Density-matrix bounds for H₂PCl along its umbrella motion at P, (6e, 6o)

The model geometry is Cs, with these bond lengths in Å: P–Cl 2.08; each P–H 1.43. Angles: H1–P–H2 92°, H1–P–Cl 97°. The three bonds of P make equal angles θ with a plane through it, and are tilted rigidly, at fixed azimuths, to θ = 0°, 10°, 15°, 20°, 25°, 30° and 40°. At each point H is the Coulomb Hamiltonian of 6 electrons in the 6 natural orbitals of a ¹A′ CASSCF/cc-pVDZ solution, with 14 inner orbitals (11 a′, 3 a″) kept full. This finite model is defined by its integrals in double precision, and its lower bounds say nothing about the continuum.

Orbitals at 30° (Cs labels; main atomic weights):
1 (a′): σ(P–H); P 3p 46%, H 1s 39%
2 (a′): σ(P–Cl); Cl 3p 64%, P 3p 27%
3 (a″): σ(P–H); H 1s 53%, P 3p 44%
4 (a′): σ*(P–Cl, P–H); P 3p 29%, H 1s 27%, P 3s 18%
5 (a″): σ*(P–H); P 3p 48%, H 1s 46%
6 (a′): σ*(P–Cl, P–H); P 3p 47%, H 1s 24%, non-valence 14%

E(θ) is H's lowest singlet eigenvalue, in millihartree (mEh) from −801.413 hartree. The correlation energy will mean its depth below the restricted Hartree–Fock solution of H that is reached from Φ, the closed-shell determinant of these orbitals with most weight in that state. How do the lower bounds hold up along this path, and do MP2 or coupled cluster fall below them?

Energy bounds are rounded outwards (lower ones down, upper ones up), and MP2, CCSD and CCSD(T) energies towards E. The bounds' gaps, and the percentages that follow, come from the printed numbers.

⟨H⟩ is linear in the one- and two-electron density matrices (the moments), so its minimum under conditions that every state obeys is a lower bound, here certified in interval arithmetic. The minimizing moments are called the optimum. With annihilators a, occupations n = a†a and their total N, ⟨B†B⟩ ≥ 0 for any linear combination B of monomials aa (D), a†a† (Q) or a†a (G). For aaa (T1) or a†aa (T2), the three-electron terms cancel in ⟨B†B + BB†⟩ ≥ 0. The moments are spin-invariant, and obey the sum rules ⟨X(N − 6)⟩ = ⟨XS_z⟩ = 0 for X = 1 or a†a.

Full CI gives the trial state Ψ (¹A′), which is numerically exact, so the gaps below are the lower bounds' own slack.
θ | natural occupations | weight of Φ | correlation energy | E ≤
0° | 1.98 1.97 1.97 0.04 0.02 0.02 | 0.96 | 48.5 | 37.944
10° | 1.98 1.97 1.97 0.04 0.02 0.02 | 0.96 | 49.8 | 10.896
15° | 1.98 1.97 1.97 0.04 0.02 0.02 | 0.96 | 48.2 | −9.469
20° | 1.98 1.98 1.97 0.03 0.02 0.02 | 0.96 | 46.5 | −27.178
25° | 1.98 1.98 1.98 0.03 0.02 0.02 | 0.97 | 45.3 | −39.598
30° | 1.98 1.98 1.97 0.03 0.02 0.02 | 0.97 | 44.9 | −45.077
40° | 1.98 1.97 1.97 0.03 0.02 0.02 | 0.96 | 47.1 | −30.204

Lower bounds, with each gap as a share of the correlation energy:
θ | DQ | DQG | DQG+T1 | DQG+T1+T2
0° | −25.1 (130%) | 32.34 (12%) | 37.441 (1.0%) | 37.906 (0.078%)
10° | −53.5 (129%) | 7.21 (7.4%) | 10.418 (0.96%) | 10.865 (0.062%)
15° | −69.5 (125%) | −12.43 (6.1%) | −9.858 (0.81%) | −9.491 (0.046%)
20° | −84.3 (123%) | −29.76 (5.6%) | −27.498 (0.69%) | −27.195 (0.037%)
25° | −95.5 (123%) | −41.98 (5.3%) | −39.880 (0.62%) | −39.612 (0.031%)
30° | −101.8 (126%) | −47.41 (5.2%) | −45.335 (0.57%) | −45.090 (0.029%)
40° | −98.3 (145%) | −32.53 (4.9%) | −30.442 (0.51%) | −30.220 (0.034%)
mean seconds | 0.07 | 0.1 | 0.2 | 0.9

Next is the DQG optimum, uncertified. An eigenvalue is the least value of a condition's mean square over B with coefficients of norm 1 (– if above −10⁻⁵).
θ | DQG gap | largest difference from Ψ's occupations | T1 eigenvalue | T2 eigenvalue | gap closed by T1
0° | 5.604 | 0.0042 | −0.0056 | −0.0083 | 91%
10° | 3.686 | 0.0027 | −0.0044 | −0.0069 | 87%
15° | 2.961 | 0.0024 | −0.0035 | −0.0054 | 87%
20° | 2.582 | 0.0024 | −0.0034 | −0.0047 | 88%
25° | 2.382 | 0.0027 | −0.0033 | −0.0042 | 88%
30° | 2.333 | 0.0030 | −0.0031 | −0.0041 | 89%
40° | 2.326 | 0.0022 | −0.0022 | −0.0039 | 90%

At 0°, where the DQG gap is largest in mEh, Ψ has the leading weights |222000⟩ 0.962, |202200⟩ 0.0068, |121101⟩ 0.0062 (digits are occupations of that point's natural orbitals, in order). The DQG optimum violates T2, for example on orbitals 1 [σ(P–Cl, P–H)], 2 [σ(P–Cl)] and 3 [σ(P–H)]. Take B₁ = a†₃↓a₂↑a₁↑ and B₂ = a†₁↓a₃↑a₂↑ (braces are anticommutators).
rounded mean of | Ψ | DQG
{B₁†, B₁} = n₁↑n₂↑(1−n₃↓) + (1−n₁↑)(1−n₂↑)n₃↓ = n₃↓ + n₁↑n₂↑ − n₁↑n₃↓ − n₂↑n₃↓ | 0.0107 | 0.0119
{B₂†, B₂} = (1−n₁↓)n₂↑n₃↑ + n₁↓(1−n₂↑)(1−n₃↑) | 0.0030 | 0.0000
{B₁†, B₂} = [n₂↑ + (1−n₂↑)]a†₁↑a†₁↓a₃↓a₃↑ = a†₁↑a†₁↓a₃↓a₃↑ | 0.0048 | 0.0054
In the last column B₂ has a mean square of about zero, which by Cauchy–Schwarz leaves no room for such a cross term. For B = B₁ − 2B₂, ⟨B†B + BB†⟩ = 0.0119 + 4×0.0000 − 4×0.0054 = −0.0097, against 0.0035 in Ψ. Alone, this 2×2 block gives E ≥ 32.52, closing 3.2% of the gap.

That optimum also violates T1, for example on orbitals 1 [σ(P–Cl, P–H)], 5 [σ*(P–Cl, P–H)] and 6 [σ*(P–H)]. For B = a₆↑a₅↑a₁↓, {B†, B} = n₁↓n₅↑n₆↑ + (1−n₁↓)(1−n₅↑)(1−n₆↑) = 1 − n₁↓ − n₅↑ − n₆↑ + n₁↓n₅↑ + n₁↓n₆↑ + n₅↑n₆↑ has the mean 0.0028 in Ψ, but −0.0018 in that optimum. Alone, this inequality gives E ≥ 32.47, closing 2.3% of the gap.

At 30°, Ψ has the leading weights |222000⟩ 0.966, |121110⟩ 0.0054, |220020⟩ 0.0047. The DQG optimum violates T2, for example on orbitals 1 [σ(P–H)], 2 [σ(P–Cl)], 3 [σ(P–H)], 5 [σ*(P–H)] and 6 [σ*(P–Cl, P–H)]. Take B₁ = a†₂↓a₆↑a₃↑, B₂ = a†₁↓a₅↑a₂↑ and B₃ = a†₂↓a₅↑a₂↑, with {B₁†, B₂} = 0.
rounded mean of | Ψ | DQG
{B₁†, B₁} = (1−n₂↓)n₃↑n₆↑ + n₂↓(1−n₃↑)(1−n₆↑) = n₂↓ − n₂↓n₃↑ − n₂↓n₆↑ + n₃↑n₆↑ | 0.0142 | 0.0131
{B₂†, B₂} = (1−n₁↓)n₂↑n₅↑ + n₁↓(1−n₂↑)(1−n₅↑) | 0.0132 | 0.0113
{B₃†, B₃} = n₂↑(1−n₂↓)n₅↑ + (1−n₂↑)n₂↓(1−n₅↑) | 0.0022 | 0.0011
{B₁†, B₃} = [(1−n₂↓) + n₂↓]a†₃↑a†₆↑a₅↑a₂↑ = a†₃↑a†₆↑a₅↑a₂↑ | 0.0034 | 0.0041
{B₂†, B₃} = −[n₂↑n₅↑ − (1−n₂↑)(1−n₅↑)]a†₂↓a₁↓ = (1 − n₂↑ − n₅↑)a†₂↓a₁↓ | 0.0033 | 0.0030
For B = B₁ + B₂ − 3B₃, the last column gives ⟨B†B + BB†⟩ = 0.0131 + 0.0113 + 9×0.0011 − 6×0.0041 − 6×0.0030 = −0.0083, against 0.0070 in Ψ. Alone, this 3×3 block gives E ≥ −47.35, closing 2.6% of the gap.

That optimum also violates T1, for example on orbitals 1 [σ(P–H)], 2 [σ(P–Cl)], 3 [σ(P–H)], 4 [σ*(P–Cl, P–H)] and 5 [σ*(P–H)]. Take B₁ = a₅↓a₃↑a₂↑ and B₂ = a₄↓a₂↑a₁↑.
rounded mean of | Ψ | DQG
{B₁†, B₁} = n₂↑n₃↑n₅↓ + (1−n₂↑)(1−n₃↑)(1−n₅↓) = 1 − n₂↑ − n₃↑ − n₅↓ + n₂↑n₃↑ + n₂↑n₅↓ + n₃↑n₅↓ | 0.0034 | 0.0035
{B₂†, B₂} = n₁↑n₂↑n₄↓ + (1−n₁↑)(1−n₂↑)(1−n₄↓) | 0.0031 | 0.0008
{B₁†, B₂} = −[n₂↑ + (1−n₂↑)]a†₃↑a†₅↓a₄↓a₁↑ = −a†₃↑a†₅↓a₄↓a₁↑ | −0.0030 | −0.0025
In the last column the cross term's size exceeds the Cauchy–Schwarz limit √(0.0035×0.0008) = 0.0017. For B = B₁ + 2B₂, ⟨B†B + BB†⟩ = 0.0035 + 4×0.0008 − 4×0.0025 = −0.0033, against 0.0038 in Ψ. Alone, this 2×2 block gives E ≥ −47.38, closing 1.3% of the gap.

At 40°, Ψ has the leading weights |222000⟩ 0.963, |220200⟩ 0.0067, |121101⟩ 0.0065. The DQG optimum violates T2, for example on orbitals 1 [σ(P–Cl, P–H)], 5 [σ*(P–Cl)] and 6 [σ*(P–H)]. Take B₁ = a†₅↓a₆↑a₁↓ and B₂ = a†₅↓a₅↑a₁↓.
rounded mean of | Ψ | DQG
{B₁†, B₁} = n₁↓(1−n₅↓)n₆↑ + (1−n₁↓)n₅↓(1−n₆↑) = n₅↓ − n₁↓n₅↓ + n₁↓n₆↑ − n₅↓n₆↑ | 0.0102 | 0.0085
{B₂†, B₂} = n₁↓n₅↑(1−n₅↓) + (1−n₁↓)(1−n₅↑)n₅↓ | 0.0008 | 0.0001
{B₁†, B₂} = [n₁↓(1−n₅↓) − (1−n₁↓)n₅↓]a†₆↑a₅↑ = (n₁↓ − n₅↓)a†₆↑a₅↑ | −0.0013 | −0.0028
In the last column the cross term's size exceeds the Cauchy–Schwarz limit √(0.0085×0.0001) = 0.0009. For B = B₁ + 3B₂, ⟨B†B + BB†⟩ = 0.0085 + 9×0.0001 − 6×0.0028 = −0.0074, against 0.0096 in Ψ. Alone, this 2×2 block, the better of two tried, gives E ≥ −32.47, closing 2.6% of the gap.

MP2, CCSD (iterated from the CISD amplitudes) and CCSD(T) are floating-point values for the same H, on the restricted Hartree–Fock solution that Φ relaxes to.
θ | HOMO–LUMO gap (hartree) | MP2 | CCSD | CCSD(T)
0° | 0.73 | 54.6 | 38.18 | 38.033
10° | 0.74 | 28.0 | 11.073 | 10.960
15° | 0.77 | 7.1 | −9.344 | −9.425
20° | 0.80 | −11.2 | −27.088 | −27.146
25° | 0.82 | −24.1 | −39.530 | −39.574
30° | 0.83 | −29.7 | −45.022 | −45.059
40° | 0.79 | −14.1 | −30.148 | −30.188
All the values shown lie above the upper bounds, and so above E.

One point's lower bound and another's upper bound enclose E(0°) − E(30°), which the trial energies put at 83.021.
conditions | at least | at most | width over that
DQG | 32.34 − (−45.077) = 77.417 | 37.944 − (−47.41) = 85.354 | 9.6%
DQG+T1 | 37.441 − (−45.077) = 82.518 | 37.944 − (−45.335) = 83.279 | 0.92%
DQG+T1+T2 | 37.906 − (−45.077) = 82.983 | 37.944 − (−45.090) = 83.034 | 0.061%
DQG proves that 30° is the lowest of these points in this orbital space, whereas DQ cannot rule out 10°, 15°, 20°, 25° or 40°.